Spin conditions in density-matrix bounds: 1,2-difluoroethane (FCH₂CH₂F) with C1–C2 at 1.8 Å, (6e, 6o)

The model geometry is C2h, with these bond lengths in Å: C1–F1, C2–F2 1.37; C1–C2 1.53; C1–H1, C1–H2, C2–H3, C2–H4 1.09. Angles: F1–C1–C2 109°, H1–C1–C2 111°. Dihedrals: H1–C1–C2–F2 −62°, F1–C1–C2–F2 180°. From there C1–C2 is set to 1.8 Å, the pieces moving rigidly. H is the Coulomb Hamiltonian of 6 electrons in the 6 natural orbitals of a CASSCF/6-31G solution, averaged equally over ³Bu and ¹Ag, with 14 inner orbitals (5 ag, 2 bg, 2 au, 5 bu) kept full. This finite model is defined by its integrals in double precision, and its lower bounds say nothing about the continuum.

Orbitals (C2h labels; main atomic weights):
1 (bu): σ(C–F); F 2p 69%, C 2p 25%
2 (ag): σ(C–F); F 2p 70%, C 2p 22%
3 (ag): σ(C1–C2); C 2p 79%, F 2p 9%
4 (bu): σ*(C1–C2); C 2p 74%, C 2s 21%
5 (bu): σ*(C–F); C 2p 45%, F 2p 25%
6 (ag): σ*(C–F); C 2p 50%, F 2p 21%

The determinant Φ with occupations |221100⟩ and unpaired spins up lies at −276.5115 hartree. E is H's lowest triplet eigenvalue, in millihartree (mEh) from there, and −E will be called the correlation energy. How much does each way of imposing the spin tighten the lower bound, and can the bounds order the triplet and the singlet of this H?

Energy bounds are rounded outwards (lower ones down, upper ones up), unless marked ≈. The gaps and percentages that follow come from the printed numbers, and are rounded up where marked ≤.

⟨H⟩ is linear in the one- and two-electron density matrices (the moments), so its minimum under conditions that every state obeys is a lower bound, here certified in interval arithmetic. The minimizing moments are called the optimum. With annihilators a, occupations n = a†a and their total N, ⟨B†B⟩ ≥ 0 for any linear combination B of monomials aa (D), a†a† (Q) or a†a (G). For aaa (T1) or a†aa (T2), the three-electron terms cancel in ⟨B†B + BB†⟩ ≥ 0. T2′ is ⟨B†B + CC†⟩ ≥ 0, where C is of type a†aa and B adds single annihilators to it.

Full CI (99 ³Bu functions) gives a state Ψ with the leading weights |221100⟩ 0.973, |111111⟩ 0.012, |201120⟩ 0.0035, |021120⟩ 0.0033, |201102⟩ 0.0028, |021102⟩ 0.0025 and occupations 1.974, 1.973, 1.001, 0.999, 0.028, 0.024. Ψ proves E ≤ −52.287 and is numerically exact, so a lower bound's gap to that is its own slack. The lowest singlet (¹Ag, led by |222000⟩ 0.953, |220200⟩ 0.021) is at most −363.761, the lowest quintet (⁵Ag, led by |211110⟩ 0.610, |121101⟩ 0.376) is at most 669.9 and the lowest septet (⁷Bu, led by |111111⟩ 1.00) is at most 1408.2.

With only ⟨X(N − 6)⟩ = 0, for X = 1 or a†a, every spin is admitted, so the singlet caps the bound at −363.761. ⟨X(S_z − 1)⟩ = 0 admits every S ≥ 1. ⟨S²⟩ = 2 on spin-averaged moments admits mixtures, such as 5/6 singlet and 1/6 septet (5/6×0 + 1/6×12 = 2). Those trial states give 5/6×(−363.761) + 1/6×1408.2 ≈ −68.4, which is below E and caps that bound. One can also fix ⟨S²⟩ together with any S_z of the triplet. In the top component, S_z = 1, which is Ψ's and has 4 ↑ and 2 ↓ electrons, ⟨S₋S₊⟩ = 2 − 1×2 = 0, so ⟨XS₊⟩ = 0 as well.

Lower bounds on E, with gaps over the correlation energy:
imposed | moments | DQG | DQG+T1 | DQG+T1+T2′ | seconds | ⟨S²⟩ at DQG
no spin | 201 | −367 (602%) | −365 (598%) | −364 (596%) | 0.1/0.2/1.0 | 0.00
S², averaged | 201 | −104.2 (99.3%) | −69.05 (32%) | −68.80 (32%) | 0.1/0.2/1 | 2.00
S_z = 1 alone | 498 | −52.376 (0.17%) | −52.298 (0.021%) | −52.288 (≤ 0.0020%) | 0.5/1.1/5.6 | 2.00
S², S_z = 0 | 498 | −104.2 (99.3%) | −69.05 (32%) | −68.80 (32%) | 0.3/0.5/3.4 | 2.00
S², S_z = 1, S₊ | 498 | −52.368 (0.15%) | −52.298 (0.021%) | −52.288 (≤ 0.0020%) | 0.5/0.9/4.1 | 2.00

The top component closes 99.8% of the averaged DQG gap. In a true triplet, the projection theorem gives that component's n↑, n↓ = n/2 ± 1/2 ⟨s·S⟩ for an orbital with occupation n and spin s. At the DQG optima (uncertified):
orbital | n↑, n↓ in Ψ | top component | averaged n | averaged ⟨s·S⟩ | implied n↑, n↓
1 | 0.988, 0.986 | 0.988, 0.986 | 1.810 | 0.307 | 1.059, 0.752
2 | 0.987, 0.986 | 0.987, 0.986 | 1.810 | 0.305 | 1.058, 0.753
3 | 0.999, 0.002 | 0.999, 0.002 | 1.764 | 0.387 | 1.076, 0.689
4 | 0.999, 0.001 | 0.999, 0.001 | 0.236 | 0.389 | 0.313, −0.077
5 | 0.015, 0.013 | 0.015, 0.013 | 0.190 | 0.303 | 0.247, −0.057
6 | 0.013, 0.012 | 0.013, 0.012 | 0.190 | 0.308 | 0.249, −0.059
No triplet has n₁↑ = 1.059, n₂↑ = 1.058, n₃↑ = 1.076, n₄↓ = −0.077, n₅↓ = −0.057 or n₆↓ = −0.059.

Even in the top component, the DQG optimum violates T1, for example on orbitals 1, 2 [σ(C–F)] and 6 [σ*(C–F)]. For B = a₆↑a₂↓a₁↓ (braces are anticommutators), {B†, B} = n₁↓n₂↓n₆↑ + (1−n₁↓)(1−n₂↓)(1−n₆↑) = 1 − n₁↓ − n₂↓ − n₆↑ + n₁↓n₂↓ + n₁↓n₆↑ + n₂↓n₆↑ has the mean 0.0001 in Ψ, but −0.0004 in that optimum. Alone, this inequality gives E ≥ −52.366, closing 2.5% of the gap.

There too, the DQG optimum violates T2, for example on orbitals 1, 2 [σ(C–F)] and 4 [σ*(C1–C2)]. For B = a†₄↑a₂↓a₁↓, {B†, B} = n₁↓n₂↓(1−n₄↑) + (1−n₁↓)(1−n₂↓)n₄↑ = n₄↑ + n₁↓n₂↓ − n₁↓n₄↑ − n₂↓n₄↑ has the mean 0.0002 in Ψ, but −0.0006 in that optimum. Alone, this inequality gives E ≥ −52.366, closing 2.5% of the gap.

With averaged moments, the DQG optimum violates T1, for example on orbitals 1, 2 [σ(C–F)] and 5 [σ*(C–F)]. Take B₁ = a₅↑a₂↓a₂↑ and B₂ = a₅↑a₁↓a₁↑.
rounded mean of | averaged Ψ | DQG
{B₁†, B₁} = n₂↑n₂↓n₅↑ + (1−n₂↑)(1−n₂↓)(1−n₅↑) = 1 − n₂↑ − n₂↓ − n₅↑ + n₂↑n₂↓ + n₂↑n₅↑ + n₂↓n₅↑ | 0.007 | 0.000
{B₂†, B₂} = n₁↑n₁↓n₅↑ + (1−n₁↑)(1−n₁↓)(1−n₅↑) | 0.006 | −0.001
{B₁†, B₂} = [n₅↑ + (1−n₅↑)]a†₂↑a†₂↓a₁↓a₁↑ = a†₂↑a†₂↓a₁↓a₁↑ | 0.006 | 0.018
The last column's −0.001 for B₂ is already impossible, and the cross term makes it worse. For B = B₁ − B₂, ⟨B†B + BB†⟩ = 0.000 − 0.001 − 2×0.018 = −0.037, against 0.001 in the averaged Ψ.

The singlet is bounded with averaged moments and ⟨S²⟩ = 0. With the top component's bounds and the two trial energies, that encloses its height above the triplet.
conditions | singlet ≥ | at least | at most
DQG | −366.43 | −366.43 − (−52.287) = −314.143 | −363.761 − (−52.368) = −311.393
DQG+T1 | −364.074 | −364.074 − (−52.287) = −311.787 | −363.761 − (−52.298) = −311.463
DQG+T1+T2′ | −363.785 | −363.785 − (−52.287) = −311.498 | −363.761 − (−52.288) = −311.473
DQG proves that the singlet is the lower of the two in these orbitals, and the last rung pins the splitting to a width of 0.025, or 0.0080% of the trial energies' difference.